Stark shift of 3-acetylthiophene at 20 kV/cm

Treat 3-acetylthiophene (SMILES CC(=O)c1ccsc1), with the dihedral O–C–C–C(also bonded to H and S) near 0°, as a rigid rotor with principal axes a, b and c, ignoring nuclear spin and any torsion or inversion (whose tunnelling can average away a component of a real dipole). Its calculated dipole (B3LYP/def2-SVPD) is 1.53 D along the a axis and 2.84 D along the b axis. With no angular momentum about the field, a state is a function of the field's direction n = (x, y, z) in the frame (a, b, c). In GHz, with its rounded rotational constants, a coupling of 0.5034 per D·kV/cm and L = −i n×∇ on the unit sphere,

H = 4.24 L_x² + 1.15 L_y² + 0.911 L_z² − 15.4x − 28.6y.

Bound its lowest eigenvalue E, and how well 20 kV/cm orients the dipole. All claims are about this model, not about experiment.

Bounds, including derived ones and any figure marked "at least", are rounded outwards (lower ones down, upper ones up), and the field term's minimum is rounded down. Gaps and percentages come from the printed bounds.

The field term alone gives E ≥ −32.4827. To use the kinetic energy, take Barta's bound E ≥ min Hψ/ψ with ψ = exp(k·n). The linear part of this local energy is (2.061k_x − 15.4)x + (5.151k_y − 28.6)y, when k_z = 0, and the rest is −4.24(n×k)_x² − 1.15(n×k)_y² − 0.911(n×k)_z². Cancelling the linear part, with k ≈ (7.47, 5.55, 0), proves E ≥ −195, worse than before. The better choice k = (1.2, 1.7, 0) has

Hψ/ψ ≈ −12.927x − 19.843y − 2.633x² + 3.717xy − 1.312y² − 13.91z².

Add 13.91(x² + y² + z² − 1), which is zero, and complete the squares:

11.28(x + 0.1648y − 0.5731)² + 12.29(y − 0.7205)² + 0.0004z² − 23.996.

Done in exact fractions, this gives E ≥ −24.00.

From above, k = (1.6, 2.3, 0) has |⟨n⟩| = coth 2|k| − 1/(2|k|) = 0.821570, with |k| = 2.80179, and energy (0.821570/2.80179)(1.0305·1.6² + 2.5755·2.3² − 15.4·1.6 − 28.6·2.3). Hence E ≤ −21.74.

For a convergent ladder, keep the spherical harmonics up to J, and within the rest replace the field term by its minimum, about −32.4827. That lowers H and leaves only shell J + 1 coupled; higher shells lie above 0.911(J + 2)(J + 3) − 32.4827. At J = 0 the coupled levels solve E = −15.4²/[3(−30.42 − E)] − 28.6²/[3(−27.33 − E)], the rest of shell 1 lies at −27.09, and the bound is the least of all these.

J | lower | Ritz (upper) | gap/|E| | time
0 | −38 | 0 | 173% | 5 ms
1 | −33 | −16 | 77% | 6 ms
2 | −27.1 | −20.9 | 28% | 6 ms
3 | −22.69 | −21.84 | 3.9% | 7 ms
4 | −22.044 | −21.996 | 0.22% | 8 ms
5 | −22.0155 | −22.0130 | 0.011% | 10 ms
6 | −22.014332 | −22.014232 | 0.00045% | 10 ms
7 | −22.014294 | −22.014290 | 1.8×10⁻⁵% | 10 ms
8 | −22.014293 | −22.014292 | 4.5×10⁻⁶% | 20 ms

So the exponentials miss E by 9.0% from below and 1.2% from above, and the ladder passes them at J = 3 and J = 3. Second-order perturbation theory, −(15.4²/2.061 + 28.6²/5.151)/3 = −91.3, is too low by at least 69. Harmonic libration about the field, with quanta 7.693 and 15.18, gives half their sum less 32.4827, or −21.05, too high by at least 0.96. Taken alone, the dipole along a gives [−10.298, −10.297] and the dipole along b gives [−18.149, −18.148]; their sum is too low by at least 6.4.

E is concave in the field, and its slope against the relative field is −√(15.4² + 28.6²)⟨cos⟩, for the angle between dipole and field. At 19.8 and 20.2 kV/cm it is at least −21.74724 and −22.28165, against at most −22.01429 midway. So (−21.74724 + 22.01429)/0.01 ≤ √(15.4² + 28.6²)⟨cos⟩ ≤ (−22.01429 + 22.28165)/0.01, and for 3-acetylthiophene ⟨cos⟩ lies in [0.82213, 0.82309]. The last Ritz state has ⟨n⟩ = (0.466, 0.683, 0), uncertified, for a dipole along (0.474, 0.88, 0). The next eigenvalue of this H, 2.061 above E without a field, lies in [−14.37399, −14.37398] by the last row's matrices, which is 7.64030 to 7.64032 above it.

Gaps and ratios use the printed bounds unless stated. Intermediate decimals and uncertified values are each rounded from full precision. The comparisons with E use the table's best bounds, which are tighter than the worked exponentials'.